The terms of spin 0 of g¹² with contact repulsion: a test of Hund's first rule by pair counting

Twelve spin-½ fermions occupy the 18 states of one l = 4 shell, without spin–orbit coupling. With n_λ the number of pairs of orbital angular momentum λ,
H = 100 n₀ + 26 n₂ + 16 n₄ + 14 n₆ + 20 n₈,
scaled and rounded from a contact repulsion. Bound E, the lowest of the 172 terms of spin 0, and compare it with the term that Hund's rules pick.

Bounds are rounded outwards (lower ones down, upper ones up), and the distance to Hund's term up. Gaps and percentages come from the printed numbers.

Hund's term ⁷M occurs once and contains the determinant with m = 4, …, −4 up and m = 4, 3, 2 down. That has n₀ = 1/3, n₁ = 4, n₂ = 5/3, n₃ = 28/3, n₄ = 3, n₅ = 599/39, n₆ = 13/3, n₇ = 290/13 and n₈ = 17/3, so E(⁷M) ≈ 298.67. Likewise m = 4, 3, 2, 1, 0, −1 up and m = 4, 3, 2, 1, 0, −1 down is a ¹X state with n₀ = 1/3, n₁ = 3, n₂ = 5/3, n₃ = 7, n₄ ≈ 3.31, n₅ = 170/13, n₆ = 191/33, n₇ = 285/13 and n₈ = 386/39, so, from the unrounded numbers, E ≤ 408.7.

Minimizing ⟨H⟩ over mean n_λ ≥ 0, under conditions that every state obeys, bounds E from below. Of the 66 pairs, spin 0 makes Y = n₁ + n₃ + n₅ + n₇ = S(S + 1)/2 + 3·12·10/8 = 45 triplets. So E ≥ 294.0, at n₁ = 45 and n₆ = 21. The squares of the charge and spin multipoles of rank k ≤ 8 can't be negative: G_k = 12 + 2 Σ R_k n_λ ≥ 0 and G′_k = 36 + 2 (Σ_(λ odd) − 3 Σ_(λ even)) R_k n_λ ≥ 0, with the 6j symbol R_k = 9(−1)^λ{4 4 λ; 4 4 k}. The six holes form pairs too. In a channel of w = 2λ + 1 (singlet) or 3(2λ + 1) (triplet) states, reordering the operators counts h_λ = n_λ + w(1 − 2·12/18) ≥ 0 of them, so n₀ ≥ 1/3, n₁ ≥ 3, n₂ ≥ 5/3, n₃ ≥ 7, n₄ ≥ 3, n₅ ≥ 11, n₆ ≥ 13/3, n₇ ≥ 15 and n₈ ≥ 17/3. With v particles unpaired (the seniority), the quasi-spin Casimir gives n₀ = (12 − v)(8 − v)/36. The levels divide into 1 with v = 0, 4 with v = 2, 37 with v = 4 and 130 with v = 6, so n₀ ≤ 8/3.

Each step imposes the violated condition that raises the bound most. Only the closest runners-up are named, and bounds come from the unrounded minima.
1. Imposing n₈ ≥ 17/3 gives E ≥ 328.0, at n₁ = 45, n₆ = 46/3 and n₈ = 17/3. In its place, n₀ ≥ 1/3 would give 322.6, n₂ ≥ 5/3 would give 314.0 and n₄ ≥ 3 would give 300.0.
2. Imposing n₀ ≥ 1/3 gives E ≥ 356.6, at n₀ = 1/3, n₁ = 45, n₆ = 15 and n₈ = 17/3. In its place, n₂ ≥ 5/3 would give 348.0, n₄ ≥ 3 would give 334.0 and n₃ ≥ 7 would give no gain.
3. Imposing n₂ ≥ 5/3 gives E ≥ 376.6, at n₀ = 1/3, n₁ = 45, n₂ = 5/3, n₆ = 40/3 and n₈ = 17/3. In its place, n₄ ≥ 3 would give 362.6.
4. Imposing n₄ ≥ 3 gives E ≥ 382.6, at n₀ = 1/3, n₁ = 45, n₂ = 5/3, n₄ = 3, n₆ = 31/3 and n₈ = 17/3. In its place, n₃ ≥ 7 would give no gain.
5. Imposing n₃ ≥ 7 gains nothing, but moves the minimum to n₀ = 1/3, n₁ = 38, n₂ = 5/3, n₃ = 7, n₄ = 3, n₆ = 31/3 and n₈ = 17/3.
6. Imposing n₅ ≥ 11 gains nothing, but moves the minimum to n₀ = 1/3, n₁ = 27, n₂ = 5/3, n₃ = 7, n₄ = 3, n₅ = 11, n₆ = 31/3 and n₈ = 17/3.
7. Imposing n₇ ≥ 15 gains nothing, but moves the minimum to n₀ = 1/3, n₁ = 12, n₂ = 5/3, n₃ = 7, n₄ = 3, n₅ = 11, n₆ = 31/3, n₇ = 15 and n₈ = 17/3.
8. G₁ = 12 − (20 n₀ + 19 n₁ + 17 n₂ + 14 n₃ + 10 n₄ + 5 n₅ − n₆ − 8 n₇ − 16 n₈)/10 is −10.5 there. Imposing G₁ ≥ 0 gains nothing, but moves the minimum to n₀ = 1/3, n₁ = 9/2, n₂ = 5/3, n₃ = 7, n₄ = 3, n₅ = 37/2, n₆ = 31/3, n₇ = 15 and n₈ = 17/3.
9. G₂ = 12 + (1540 n₀ + 1309 n₁ + 883 n₂ + 334 n₃ − 230 n₄ − 665 n₅ − 791 n₆ − 392 n₇ + 784 n₈)/770 is −45/11 there. Imposing G₂ ≥ 0 gains nothing, but moves the minimum to n₀ = 1/3, n₁ = 17/9, n₂ = 5/3, n₃ = 161/11, n₄ = 3, n₅ = 11, n₆ = 31/3, n₇ ≈ 17.47 and n₈ = 17/3.
10. Imposing n₁ ≥ 3 gains nothing, but moves the minimum to n₀ = 1/3, n₁ = 3, n₂ = 5/3, n₃ = 413/33, n₄ = 3, n₅ = 479/39, n₆ = 31/3, n₇ ≈ 17.20 and n₈ = 17/3.
11. G′₄ = 36 − (6006 n₀ − 1001 n₁ − 897 n₂ + 949 n₃ − 1401 n₄ − 581 n₅ + 2163 n₆ + 784 n₇ + 588 n₈)/1001 is −1.17 there. Imposing G′₄ ≥ 0 gains nothing, but moves the minimum to n₀ = 1/3, n₁ = 83/25, n₂ = 5/3, n₃ ≈ 11.90, n₄ = 3, n₅ ≈ 12.65, n₆ = 31/3, n₇ ≈ 17.12 and n₈ = 17/3.
Now all 26 hold. The linear program's multipliers give a certificate, in which no term after the first is negative in this sector. Using Σ n_λ = 66,
H = 1148/3 + 6 h₈ + 86 h₀ + 12 h₂ + 2 h₄ − 14 (Y − 45) ≥ 1148/3.

The best S = 0 vector in 500 determinants, with n_λ ≈ 0.33, 4.66, 1.70, 9.30, 4.13, 13.42, 9.05, 17.62, 5.79, gives E ≤ 386.1. Its excess of 3.5 over 382.6 comes from the certificate's terms (multiplier times value in the unrounded state), led by 2·1.13 for h₄ (65%), 6·0.125 for h₈ (21%) and 12·0.0322 for h₂ (11%). The other 3% is rounding. The linear program (4 ms) leaves a gap of 4.0% of 87.5, that vector's distance to ⁷M. For O cubic in the fermion operators, O†O + OO† ≥ 0 has no three-body part. These T1 and T2 conditions (0.1 s) raise the bound to 384.4 (gap 1.9%).
So 85.7 ≤ E − E(⁷M) ≤ 87.5, with the lower bound from the run with T1 and T2, whose own certificate isn't printed. The terms of spin 0 obey Hund's first rule, as is proved from step 1 on.

Lower and upper bounds on the lowest term of each spin, measured from ⁷M:
S | how many | linear program | + T1, T2 | at most
3 | 8 | 0.0 | 0.0 | 0.0
2 | 82 | 41.9 | 41.9 | 44.5
1 | 238 | 69.9 | 70.7 | 73.7
0 | 172 | 83.9 | 85.7 | 87.5
The ground state has S = 3, and a change of spin costs at least 41.9.